Weighted cluster bounds for the Kondo lattice model on the honeycomb lattice at n = 3/4

Spin-½ electrons move on an infinite two-dimensional lattice with sites A and B in each cell. Each site i also has a localized spin ½, labelled i′. Each cell's bonds, with the far end's cell offset in brackets, are A–B, B–A(1,0), B–A(0,1). Each site has three bonds.

  H = −Σ_bonds t T_ij + Σ_sites J_K S_i·S_i′,

with T_ij = Σ_σ (c†_iσ c_jσ + h.c.), n_i = n_i↑ + n_i↓ and S_i the spin at i. Here t = 1 and J_K = −4. There are n = 3/4 electrons per site, or 3/2 per cell, and e is the ground-state energy per site. How well do clusters of 2 to 6 sites, and stars, bound e from below?

Bounds are rounded outwards (lower ones down, upper ones up), and levels are rounded down unless marked “about”. Unless stated otherwise, gaps and percentages come from the printed numbers.

Single bonds. Sharing each site's terms equally among its bonds writes H as a sum of two-site operators h.
  3 per cell: h = −T_12 − (4/3)(S_1·S_1′ + S_2·S_2′). With N = 0 to 4 electrons the lowest levels are 0, −4/3, −2.1977, −4/3 and 0.
A bond holds N = 3/2 on average, and the cheapest mixture has N = 1 and 2, with weights 1/2 and 1/2, so e ≥ 3/2 × [1/2 × (−1.3334) + 1/2 × (−2.1977)] ≥ −2.6484.

Stars. Give each site its own terms, with μ = −0.8, and half of each of its bonds. Its neighbours then enter through a single orbital 2, with hopping ½√(Σt²).
  Σt² = 3 × 1², so h = −√0.75 T_12 − 4 S_1·S_1′ + 0.8 n_1, with lowest levels 0, −0.1 − 0.2√19 ≥ −0.9718, −1.4413, 0.7 − 0.2√39 ≥ −0.5490 and 1.6 for N = 0 to 4.
So e ≥ [2 × (−1.4413) − 0.8 × 1.5]/2 = −2.0413.

Upper bounds come from trial states. Uncorrelated sites, filled at random so as to minimize just the on-site terms, have energy −0.75. A Fermi sea among frozen local spins in a tripled cell (a net spin of 0.24 per site, densities that differ by up to 0.33 on equivalent sites) gives e ≤ −1.6515. Separate strips holding 5/6 of the bonds, in matrix-product states of bond dimension 120, give e ≤ −1.6399. A gap is the distance from a lower bound to −1.6515, relative to the energy −0.75 + 1.6515 = 0.9015 gained over the uncorrelated sites.

Anderson's clusters. Averaging a ground state over the lattice's symmetries keeps its energy and gives equivalent terms equal means. All sites are equivalent. So if a cluster operator h has the same total coefficient, for each type of term, as one cell of H − μ Σ n_i, then 2e − 1.5μ = ⟨h⟩, which is at least the lowest level λ of h over all sectors of particle number and Sᶻ. Each bound has its own best μ, and a cluster's means refer to a mixture of the lowest states of h with the right density. The table gives the lower bound on e when each total is shared equally, and when the shares are optimized. Sites are named by position, so B10 is site B of cell (1,0).
row | sites | shape | bonds | largest sector | equal weights | optimized | gap | seconds
(a) | A00 B00 A01 | path | 2 | 56 | −2.4151 | −2.3425 | 77% | <0.1
(b) | A00 B00 A01 A10 | star | 3 | 346 | −2.1323 | −2.0267 | 42% | 0.2
(c) | A01 B01 A10 B10 A11 | path | 4 | 2252 | −2.2517 | −2.1667 | 57% | 1
(d) | A00 B00 A01 B01 A10 | tree | 4 | 2252 | −2.1915 | −2.0186 | 41% | 2
(e) | B00 A01 B01 A10 B10 A11 | 6-ring | 6 | 15184 | −2.0167 | −2.0167 | 41% | 21
(f) | A01 B01 A02 B10 A11 B11 | tree | 5 | 15184 | −2.1281 | −1.9744 | 36% | 49
With equal weights (c) and (d) each lose to some smaller cluster. At equal size, optimized (f) beats (e) despite having fewer bonds.

Number the sites as listed, from 1. Row (a) has bonds 12 23. Its optimized weights, at μ = −1.01, round to
  h = −3(T_12 + T_23)/2 − 2.44(S_1·S_1′ + S_3·S_3′)/2 − 5.56 S_2·S_2′ + 0.51(n_1 + n_3)/2 + 1.51 n_2.
With 0, 1, 2, … electrons the lowest levels are about 0.00, −2.09, −3.170, −3.171, −2.63, −0.11, 4.04. The proved minimum gives e ≥ [−3.1709 − 1.01 × 1.5]/2 ≥ −2.3430. A separate certificate, not shown, has less rounded coefficients, and its own minimum over all particle numbers gives −2.3425.

Row (b) has bonds 12 23 24. Its optimized weights, at μ = −0.89, round to
  h = −3(T_12 + T_23 + T_24)/3 − 1.66(S_1·S_1′ + S_3·S_3′ + S_4·S_4′)/3 − 6.34 S_2·S_2′ + 0.39(n_1 + n_3 + n_4)/3 + 1.39 n_2.
The levels are about 0.00, −1.84, −2.720, −2.718, −2.715, −2.45, −2.19, −0.26, 3.56. The proved minimum gives e ≥ [−2.7202 − 0.89 × 1.5]/2 = −2.0276. A separate certificate with less rounded coefficients gives −2.0267.

Row (d) has bonds 12 23 25 34. In its certificate, at μ = −1.02, h is the sum over rows of the coefficient times the average of the operators.
operators | equal share | mean at equal shares (uncertified) | optimized coefficient, rounded
T_ij, total −3:
  T_12, T_25 | 1/2 | 1.17 | −1.75
  T_23 | 1/4 | 0.80 | −1.06
  T_34 | 1/4 | 1.50 | −0.19
S_i·S_i′, total −8:
  S_1·S_1′, S_5·S_5′ | 2/5 | 0.11 | −1.07
  S_2·S_2′ | 1/5 | 0.09 | −5.5
  S_3·S_3′ | 1/5 | 0.12 | −1.28
  S_4·S_4′ | 1/5 | 0.14 | −0.15
n_i, total 2.04:
  n_1, n_5 | 2/5 | 0.55 | 0.25
  n_2 | 1/5 | 0.90 | 1.34
  n_3 | 1/5 | 0.91 | 0.38
  n_4 | 1/5 | 0.85 | 0.07
The levels are about 0.00, −1.64, −2.42, −2.507, −2.510, −2.494, −2.27, −1.99, −1.47, 0.51, 4.08. The proved minimum gives e ≥ [−2.5098 − 1.02 × 1.5]/2 = −2.0199. A separate certificate with less rounded coefficients gives −2.0186. Equal weights let ⟨T_34⟩ exceed ⟨T_23⟩ by 0.70, and the optimum brings both to about 1.02.

Reweighting (d) gains 0.1729, or 32% of its gap at equal weights. By the unrounded bounds of separate runs, reweighting only T_ij gives 37% of that gain, only n_i gives 32% and only S_i·S_i′ gives 8%. Reweighting all but T_ij gives 55%, all but n_i gives 55% and all but S_i·S_i′ gives 58%.

The gap 0.3671 of (d) splits among the terms of H by the difference of their uncertified means:
term | coefficient per site | mean in the bound | in the best trial state | part of the gap
T_ij | −1.5 | 1.01654 | 0.80485 | 0.318
S_i·S_i′ | −4 | 0.12344 | 0.11107 | 0.049

Result: −1.9744 ≤ e ≤ −1.6515, a gap of 36%. The lower bound comes from row (f), by a separate certificate that is not shown.